Weighted Anderson clusters for the spin-½ Heisenberg bond-alternating chain

Each cell n ∈ ℤ has spins aₙ and bₙ of length ½ (ħ = 1), and

H = Σₙ [aₙ·bₙ + 0.5 bₙ·aₙ₊₁].

Bound the ground-state energy per cell, e, by sharing each coupling among its copies in a finite cluster, equally and then optimally.

Gaps and percentage ranges come from the printed, rounded bounds, and the ranges are rounded outwards (lower ends down, upper ends up).

If the translates of K add up to H, then e is at least K's lowest level. All bounds are verified and rounded outwards. On the consecutive sites a₁, b₁, a₂, equal shares give

K = a₁·b₁ + (1/2) b₁·a₂.

For total spin ½, with a₁ + b₁ of length 0 or 1, the matrix is [[−3/4, √3/8], [√3/8, 0]]. The sectors of K begin at −(3 + 2√3)/8 ≈ −0.80801 for total spin ½ (2 multiplets) and 0.375 for 3/2 (1). So e ≥ −0.809.

On the consecutive sites a₁, b₁, a₂, b₂, a₃ (written a₁…a₃), equal shares give

K = (1/2) (a₁·b₁ + a₂·b₂) + (1/4) (b₁·a₂ + b₂·a₃).

The sectors of K begin at −0.794 for total spin ½ (5 multiplets), −0.312 for 3/2 (4) and 0.375 for 5/2 (1). So e ≥ −0.794.

The lowest multiplet has ⟨a₁·b₁⟩ = −0.73 and ⟨a₂·b₂⟩ = −0.66; ⟨b₁·a₂⟩ = −0.13 and ⟨b₂·a₃⟩ = −0.27. To first order, moving part of a positive coupling to a copy with a higher mean raises the level. Optimizing and rounding gives

K = 0.2 a₁·b₁ + 0.8 a₂·b₂ + 0.3 b₁·a₂ + 0.2 b₂·a₃.

The sectors of K begin at −(11 + 2√103)/40 ≈ −0.78244 for total spin ½, −0.574 for 3/2 and 0.375 for 5/2. So e ≥ −0.7825. This cluster's −0.7822 in the table below uses the shares before rounding.

Matrix-product states of bond dimension χ give e ≤ −0.759 (χ = 2), −0.776871 (χ = 4) and −0.776931 (χ = 8 to 48). For 13 of the 24 clusters tried, picked by their results, the table has the lower bound with equal shares, that level's total spin, and the bound with optimized shares. A gap is the distance to −0.776931 as a fraction of |e| ≈ 0.776931.

cluster | spins | states | equal shares | total spin | gap | optimized | gap | time
a₁b₁a₂ | 3 | 8 | −0.809 | ½ | 4.1% | −0.809 | 4.1% | 0.01 s
a₁…b₂ | 4 | 16 | −0.809 | 0 | 4.1% | −0.809 | 4.1% | 0.01 s
a₁…a₃ | 5 | 32 | −0.794 | ½ | 2.2% | −0.7822 | 0.68% | 0.01 s
b₁…a₄ | 6 | 64 | −0.7869 | 0 | 1.3% | −0.7822 | 0.68% | 0.01 s
a₁…a₄ | 7 | 128 | −0.789 | ½ | 1.6% | −0.7780 | 0.14% | 0.03 s
b₁…a₅ | 8 | 256 | −0.7827 | 0 | 0.74% | −0.7780 | 0.14% | 0.05 s
a₁…a₅ | 9 | 512 | −0.7856 | ½ | 1.1% | −0.77720 | 0.035% | 0.06 s
b₁…a₆ | 10 | 1024 | −0.7815 | 0 | 0.59% | −0.77719 | 0.033% | 0.2 s
a₁…a₆ | 11 | 2048 | −0.7838 | ½ | 0.88% | −0.777021 | 0.012% | 0.3 s
b₁…a₇ | 12 | 4096 | −0.7810 | 0 | 0.52% | −0.777009 | 0.010% | 0.6 s
a₁…a₇ | 13 | 8192 | −0.7827 | ½ | 0.74% | −0.776974 | 0.0055% | 0.8 s
a₁…b₇ | 14 | 16384 | −0.7822 | 0 | 0.68% | −0.776974 | 0.0055% | 2 s
b₁…a₈ | 14 | 16384 | −0.7806 | 0 | 0.47% | −0.776965 | 0.0044% | 2 s

So −0.776965 ≤ e ≤ −0.776931. The lower bound comes from the row b₁…a₈, by a separate certificate that is not printed. Optimized, a₁…a₄ already beats the −0.7806 of 14 spins with equal shares. On a₁…a₆ optimizing gains 0.006779. With the rest kept equal, reweighting aₙ·bₙ alone recovers 76% of the unrounded gain; bₙ·aₙ₊₁ alone, 49% (separate gains need not add up).

On b₁…a₈, the rounded shares below, listed from left to right, prove e ≥ −0.77717. This cluster's −0.776965 in the table above uses the shares before rounding. At the optimum, some state of the lowest level gives all copies of a term one mean. The means are uncertified.

term | copies' means at equal shares | new shares | common mean at the optimum | trial state
aₙ·bₙ | −0.69, −0.73, −0.73, −0.73, −0.73, −0.69 | 0.07, 0.18, 0.26, 0.26, 0.17, 0.06 | −0.719 | −0.719
bₙ·aₙ₊₁ | −0.22, −0.10, −0.10, −0.10, −0.10, −0.10, −0.22 | 0.02, 0.06, 0.11, 0.13, 0.11, 0.05, 0.02 | −0.117 | −0.116

The classical energy is −0.375, so fluctuations deepen it by 107.1 to 107.2%. Linear spin-wave theory gives −0.6748, above [−0.776965, −0.776931].

With coupling J on bₙ·aₙ₊₁, the cluster a₁…a₃ has these rounded best shares. The upper bounds use χ ≤ 16.

J | equal-share bound | shares of aₙ·bₙ | bₙ·aₙ₊₁ | e ≥ | e ≤
0.25 | −0.7598 | 0.05, 0.95 | 0.15, 0.1 | −0.75698 | −0.75625
0.75 | −0.861 | 0.25, 0.75 | 0.5, 0.25 | −0.839 | −0.816
1 | −0.964 | 1/3, 2/3 | 2/3, 1/3 | −0.935 | −0.886
1.5 | −1.252 | 0.5, 0.5 | 1.25, 0.25 | −1.225 | −1.201